A particle in a wavy disc with the harmonics 1 and 5

A hard wall follows (1.25ρ cos t, ρ sin t), with ρ = 1 + 0.4 cos t + 0.05 cos 5t. Bound the lowest eigenvalue λ of the continuum −∇² inside.

Bounds, including those on the sums u and v, are rounded outwards (lower ones down, upper ones up). Percentages come from the printed bounds.

The area is 1.3515625π, so Faber–Krahn gives λ ≥ 4.278. In polar coordinates, these two sums solve −∇²ψ = k²ψ exactly, for k = 2.05 and 2.15:

u = J₀(2.05r) + 0.85 J₁(2.05r) cos θ + 0.58 J₂(2.05r) cos 2θ − 0.23 J₃(2.05r) cos 3θ + 0.73 J₄(2.05r) cos 4θ + 0.84 J₅(2.05r) cos 5θ
v = J₀(2.15r) + 1.2 J₁(2.15r) cos θ + 0.46 J₂(2.15r) cos 2θ + 0.04 J₃(2.15r) cos 3θ + 0.37 J₄(2.15r) cos 4θ + 0.99 J₅(2.15r) cos 5θ

Along the part of the wall that symmetry doesn't repeat, with each term rounded to four decimals and left out if that gives zero:

t | r, θ | u on the wall | v on the wall
0° | 1.813, 0.0° | −0.4000 + 0.0403 + 0.2468 − 0.0945 + 0.1735 + 0.0849 = 0.0510 | −0.4019 − 0.0312 + 0.1787 + 0.0170 + 0.0983 + 0.1192 = −0.0199
15° | 1.728, 12.1° | −0.3856 + 0.0995 + 0.2397 − 0.0727 + 0.1022 + 0.0349 = 0.0180 | −0.4000 + 0.0559 + 0.1786 + 0.0132 + 0.0584 + 0.0493 = −0.0446
30° | 1.554, 24.8° | −0.3163 + 0.2062 + 0.1820 − 0.0211 − 0.0183 − 0.0259 = 0.0066 | −0.3530 + 0.2221 + 0.1417 + 0.0039 − 0.0106 − 0.0370 = −0.0329
45° | 1.412, 38.7° | −0.2223 + 0.2504 + 0.0615 + 0.0292 − 0.0781 − 0.0302 = 0.0105 | −0.2720 + 0.3050 + 0.0491 − 0.0055 − 0.0458 − 0.0436 = −0.0128
60° | 1.308, 54.2° | −0.1345 + 0.2224 − 0.0855 + 0.0550 − 0.0544 + 0.0004 = 0.0034 | −0.1903 + 0.2847 − 0.0694 − 0.0105 − 0.0321 + 0.0005 = −0.0171
75° | 1.173, 71.5° | −0.0003 + 0.1401 − 0.1999 + 0.0378 + 0.0130 + 0.0138 = 0.0045 | −0.0596 + 0.1873 − 0.1649 − 0.0073 + 0.0077 + 0.0201 = −0.0167
90° | 1.000, 90.0° | 0.1951 − 0.2111 + 0.0271 = 0.0111 | 0.1383 − 0.1771 + 0.0163 = −0.0225
105° | 0.864, 108.5° | 0.3567 − 0.1568 − 0.1385 − 0.0180 + 0.0044 − 0.0033 = 0.0445 | 0.3065 − 0.2217 − 0.1175 + 0.0035 + 0.0026 − 0.0049 = −0.0315
120° | 0.828, 125.8° | 0.3998 − 0.2873 − 0.0513 − 0.0186 − 0.0109 = 0.0317 | 0.3519 − 0.4081 − 0.0437 + 0.0037 − 0.0066 − 0.0001 = −0.1029
135° | 0.852, 141.3° | 0.3713 − 0.3850 + 0.0373 − 0.0092 − 0.0137 + 0.0030 = 0.0037 | 0.3218 − 0.5452 + 0.0317 + 0.0018 − 0.0083 + 0.0045 = −0.1937
150° | 0.831, 155.2° | 0.3959 − 0.4460 + 0.1063 + 0.0053 − 0.0022 + 0.0016 = 0.0609 | 0.3478 − 0.6332 + 0.0903 − 0.0010 − 0.0013 + 0.0023 = −0.1951
165° | 0.742, 167.9° | 0.5003 − 0.4660 + 0.1255 + 0.0117 + 0.0060 − 0.0008 = 0.1767 | 0.4584 − 0.6681 + 0.1073 − 0.0023 + 0.0036 − 0.0012 = −0.1023
180° | 0.687, 180.0° | 0.5618 − 0.4621 + 0.1216 + 0.0118 + 0.0068 − 0.0011 = 0.2388 | 0.5240 − 0.6657 + 0.1043 − 0.0023 + 0.0041 − 0.0017 = −0.0373

A fine grid with a bound on the second derivative proves u ≥ 0.0033 and v ≤ −0.012 on the whole wall. As v(0) = 1, a nodal domain of v lies inside, so λ ≤ 2.15² = 4.6225. If u were negative somewhere inside, that nodal domain would have the level 2.05², and so by Faber–Krahn an area of at least 1.376π. The area 1.3515625π is too small. So u is positive, and by Barta λ ≥ 2.05² = 4.2025, which falls short of the first bound. Linear programs for the coefficients, which must leave a margin for the gaps in the grid, give:

highest order | lower | upper | gap/upper | time
0 | 1.76 | none found | – | 0.2 s
1 | 3.01 | 5.79 | 48% | 0.3 s
2 | 3.88 | 4.80 | 19% | 0.4 s
4 | 4.20 | 4.57 | 8.1% | 0.7 s
7 | 4.27 | 4.48 | 4.7% | 1.0 s
11 | 4.348 | 4.410 | 1.4% | 1.4 s
17 | 4.350 | 4.408 | 1.3% | 1.7 s

The best lower bound, 4.350, beats Faber–Krahn by 1.7%.